A ground-state bootstrap for a spin-½ chain with XXZ, ZZ and X terms

Each site n ∈ ℤ has a spin ½, with Pauli matrices Xₙ, Yₙ, Zₙ, and

H = Σₙ [XₙXₙ₊₁Zₙ₊₂ + ZₙZₙ₊₁ − 0.25 Xₙ].

Without a trial state, bound ⟨Xₙ⟩ and the energy per site, e, in every translation-invariant ground state.

Bounds are rounded outwards (lower ones down, upper ones up). Widths and percentages come from the printed bounds.

A ground state is stationary and no local operator A can lower its energy, so ⟨[H, A]⟩ = 0 and ⟨A†[H, A]⟩ ≥ 0. Here

[H, Xₙ] = 2i(Zₙ₋₁Yₙ + YₙZₙ₊₁ + Xₙ₋₂Xₙ₋₁Yₙ),
[H, Yₙ] = 2i(−0.25Zₙ − Zₙ₋₁Xₙ − XₙZₙ₊₁ − Xₙ₋₂Xₙ₋₁Xₙ + Xₙ₋₁ZₙZₙ₊₁ + ZₙXₙ₊₁Zₙ₊₂),
[H, Zₙ] = 2i(0.25Yₙ − Xₙ₋₁YₙZₙ₊₁ − YₙXₙ₊₁Zₙ₊₂).

A semidefinite program over locally translation-invariant density matrices on four spins gives only ⟨Xₙ⟩ ≥ −1. Each line adds one equation, or the real part of one inequality, rescaled and with its strings translated to the origin. It was picked for its gain and brevity, from up to 12 violated ones tried at that step. Its value at the previous optimum and the program's new bound follow.
- A = Z₁Y₂: ⟨4X₁ − Y₁Y₂ + Z₁Z₂ + 4Z₁X₂Z₃ − 4Z₁Z₂X₃Z₄⟩ = 0 (was −4.00), and now ⟨Xₙ⟩ ≥ −0.786.
- A = Y₁X₂: ⟨Z₁X₂ − 4Z₁Z₃ − 4Y₁Y₂Z₃ + 4Z₁X₂X₃ + 4X₁X₂X₃X₄⟩ = 0 (was 5.93), and now ⟨Xₙ⟩ ≥ −0.658.
- A = 2X₂ − iY₁Z₂ − 2iZ₁Y₂: ⟨9X₁ − 8X₁X₂ + 8Y₁Y₂ − 36Z₁Z₂ − 16Z₁Z₃ − 22X₁X₂Z₃ + 8X₁Z₂X₃ − 8X₁X₃Z₄⟩ ≥ 16 (was −6.77), and now ⟨Xₙ⟩ ≥ −0.499.
- A = Y₁: ⟨Z₁ + 4X₁Z₂ + 4Z₁X₂ + 4X₁X₂X₃ − 4X₁Z₂Z₃ − 4Z₁X₂Z₃⟩ = 0 (was −2.11), and now ⟨Xₙ⟩ ≥ −0.468.

Starting afresh from ⟨Xₙ⟩ ≤ 1:
- A = Z₁Y₂: ⟨4X₁ − Y₁Y₂ + Z₁Z₂ + 4Z₁X₂Z₃ − 4Z₁Z₂X₃Z₄⟩ = 0 (was 4.00), and now ⟨Xₙ⟩ ≤ 0.809.
- A = Y₁X₂: ⟨Z₁X₂ − 4Z₁Z₃ − 4Y₁Y₂Z₃ + 4Z₁X₂X₃ + 4X₁X₂X₃X₄⟩ = 0 (was 5.44), and now ⟨Xₙ⟩ ≤ 0.692.
- A = 2X₂ − Z₁X₂ − 2iZ₁Y₂: ⟨9X₁ + 48Z₁ − 4X₁Z₂ − 72Z₁Z₂ − 32Z₁Z₃ − 36X₁X₂Z₃ + 16Z₁Z₂Z₃⟩ ≥ 32 (was 24.38), and now ⟨Xₙ⟩ ≤ 0.681.
- A = Y₁: ⟨Z₁ + 4X₁Z₂ + 4Z₁X₂ + 4X₁X₂X₃ − 4X₁Z₂Z₃ − 4Z₁X₂Z₃⟩ = 0 (was 1.17), and now ⟨Xₙ⟩ ≤ 0.662.

Starting afresh from e ≤ 1.388:
- A = 2Y₂ + iZ₁X₂: ⟨5X₁ − 40Z₁Z₂ − 16Z₁Z₃ − 52X₁X₂Z₃ + 16Y₁Y₂Z₃⟩ ≥ 16 (was −79.35), and now e ≤ 0.088.
- A = X₁Y₂ − 2Y₁X₂: ⟨5X₁ − 40Z₁Z₂ + 32Z₁Z₃ − 48X₁X₂Z₃ − 16Y₁Y₂Z₃ + 16X₁X₂Z₄⟩ ≥ 0 (was −28.23), and now e ≤ −0.017.
- A = X₂ − iZ₁Y₂: ⟨X₁ − 8Z₁Z₂ − 4Z₁Z₃ − 4X₁X₂Z₃⟩ ≥ 4 (was −0.46), and now e ≤ −0.191.

The state may be averaged over complex conjugation and over the Pauli strings that commute with H, which settles many equations. With the remaining ones that fit the window (for single strings A within it), and the inequalities of all A on k adjacent spins, the bounds are as follows. Widths are those of e, relative to the estimate |e| ≈ 1.21484 from the trial state below.

spins | k | equations | ⟨Xₙ⟩ | e | width / |e| | time
3 | 1 | 1 | −0.938 to 0.953 | −1.425 to 0.139 | 129% | 0.07 s
4 | 2 | 6 | −0.334 to 0.609 | −1.377 to −0.499 | 72% | 0.1 s
5 | 3 | 28 | −0.056 to 0.321 | −1.22138 to −0.842 | 31% | 1 s
6 | 3 | 121 | −0.029 to 0.292 | −1.221 to −0.864 | 29% | 28 s

A matrix-product state of bond dimension 32 has ⟨Xₙ⟩ = 0.1089 and proves e ≤ −1.21484. On five spins:

conditions | ⟨Xₙ⟩
equations only | −0.587 to 0.561
equations, k = 1 | −0.576 to 0.561
equations, k = 2 | −0.242 to 0.508
equations, k = 3 | −0.056 to 0.321
e ≤ −1.21484 only | 0.033 to 0.193
equations, k = 3, e ≤ −1.21484 | 0.093 to 0.131

The interval from commutators, of width 0.377, is 2.4 times wider than the one from the trial energy, of width 0.160. On five spins positivity alone gives e ≥ −1.22170, and commutators raise that to −1.22138, closing about 5% of its gap to −1.21484. Without a trial state, the best bounds are −0.029 ≤ ⟨Xₙ⟩ ≤ 0.292 and −1.221 ≤ e ≤ −0.864. They come from the first table's row for six spins. The programs' certificates are not printed.